Is there a gap in a qubit chain with the move 0011 ↔ 0110?

Each site of an infinite chain has the states |0⟩, |1⟩, and H = Σhᵢ, where hᵢ acts on 4 consecutive sites as P₁ + P₂, with orthogonal projectors on
P₁: 2|0011⟩ + |0110⟩
P₂: |0101⟩
Bound Δ, the infimum of the positive spectrum over all finite defects and domain walls between zero-energy states.

All bounds are rounded outwards (lower ones down, upper ones up). The percentage width comes from the printed bounds, as does the percentage after “at least”, which is rounded down.

The moves conserve the count N(1). Up to period 3, the repeating patterns on which no term acts are 0, 1 and 001.

Upper bounds. H maps a finite defect in such patterns only to other shapes and positions of it, and any positive level among these is at least Δ (z is the Bloch phase per step, tried at ±1). A search of hundreds of defects for low levels gave these examples:
- …111 00 111… and …111 0110 111… form a closed class, which stays in place. On it 5H = [[4,2], [2,1]]. Here there is 1 zero mode, and the next level is 1.
- …000 100 111… and …000 10110 111… form a closed class, which stays in place. On it 5H = [[4,2], [2,6]]. Here the lowest level is (5 − √5)/5 ≤ 0.5528.
- …000 11 000… only hops, in steps of 1. On it 5H = 5 + 2z + 2z⁻¹. At z = −1 this is 1/5.
- …111 000000 111… reaches 132 shapes. Keeping 3, 10, 40, 132 of them, always adding the narrowest neighbour (widths up to 8, 10, 12, 16), and minimizing ⟨H²⟩/⟨H⟩, which ignores zero modes, gives Δ ≤ 0.463, 0.427, 0.313, 0.189.

On 5 sites, h₁+h₂ splits the strings on which it acts into connected classes:
00011 00110 01100: [[4,2,0], [2,5,2], [0,2,1]]/5, eigenvalues 0, 3/5, 7/5
00101 (and 3 more with this spectrum): 1
00111 01101 (and 1 more with this spectrum): [[4,2], [2,1]]/5, eigenvalues 0, 1

On 7 sites, h₁+h₂+h₃+h₄ has these lowest classes:
0000011 0000110 0001100 0011000 0110000: [[4,2,0,0,0], [2,5,2,0,0], [0,2,5,2,0], [0,0,2,5,2], [0,0,0,2,1]]/5, characteristic polynomial x(25x² − 40x + 11)(25x² − 60x + 31), eigenvalues 0, (4 − √5)/5, (6 − √5)/5, (4 + √5)/5, (6 + √5)/5
0000101 (and 18 more with this spectrum): 1
0000111 0001101 0011001 0110001 (and 1 more with this spectrum): [[4,2,0,0], [2,5,2,0], [0,2,5,2], [0,0,2,1]]/5, characteristic polynomial x(x − 1)(25x² − 50x + 17), eigenvalues 0, (5 − 2√2)/5, 1, (5 + 2√2)/5
0001110 0011010 0110010 (and 2 more with this spectrum): [[4,2,0], [2,5,2], [0,2,1]]/5, eigenvalues 0, 3/5, 7/5
0001111 0011011 0011110 0110011 0110110: [[4,2,0,0,0], [2,5,0,2,0], [0,0,4,0,2], [0,2,0,5,2], [0,0,2,2,2]]/5, characteristic polynomial x(625x⁴ − 2500x³ + 3525x² − 2050x + 404), eigenvalues 0, 0.416, 0.863, 1.14, 1.58
0010011 0010110 (and 3 more with this spectrum): [[4,2], [2,6]]/5, characteristic polynomial 5x² − 10x + 4, eigenvalues (5 − √5)/5, (5 + √5)/5
0100011 0100110 0101100: [[4,2,0], [2,5,2], [0,2,6]]/5, eigenvalues 2/5, 1, 8/5

Lower bounds. Let εₘ be the least nonzero level of m consecutive terms with open ends. Terms more than 3 apart commute, so their products are ≥ 0, and ‖h‖ ≤ 1. Squaring the block and adding its translates, as Knabe did, then gives Δ ≥ (mεₘ − 3²)/(m − 3), which no length below makes positive. More flexibly, a semidefinite program makes Σᵢⱼhᵢhⱼ/(m − |i − j|) − γΣhᵢ/m + Y⊗1 − 1⊗Y ≥ 0 on the block, where Y acts on the excited states of m − 1 terms, within each class of strings that they connect. Over all translates Y cancels and only distant products are missing, so H² ≥ γH and Δ ≥ γ.
m | largest matrix | εₘ ≥ | in the class of | unknowns in Y | γ | seconds
4 | 5 | 0.3527 | 0000011 | 29 | fails (≈ −0.12) | 0.05
5 | 9 | 0.3071 | 00000011 | 88 | 0.0205 | 0.5
6 | 14 | 0.2792 | 000000011 | 249 | 0.0236 | 1
7 | 20 | 0.2608 | 0000000011 | 666 | 0.0862 | 3
8 | 28 | 0.2482 | 00000000011 | 1748 | 0.108 | 9
9 | 48 | 0.2372 | 000000111111 | 4523 | 0.110 | 39

What mattered at m = 8. Each version of that inequality is limited by a worst block state (uncertified), whose products at distance 0, 1, … add up to about the best γ, in units of its energy. With Y = 0 it has 21, 5, <1, 41, 8, 1, 20, 4% of its energy on successive terms, whereas Y forces equal shares.
version | % of its energy in the leading parts of h | products by distance | γ
Y = 0 | P₁: 100 | 1.000, −0.323, ≈0, −0.738, 0.007, 0.0001, 0.013, 0.0003 | none
no products beyond distance 3 | P₁: 100 | 1.000, −0.245, ≈0, −0.756 | none
full | P₁: 100 | 1.000, −0.302, ≈0, −0.615, 0.006, 0.0001, 0.018, 0.001 | 0.108

So 0.110 ≤ Δ ≤ 0.189, a width of 42% of the upper bound. The level ε₉ exceeds Δ by at least 25%.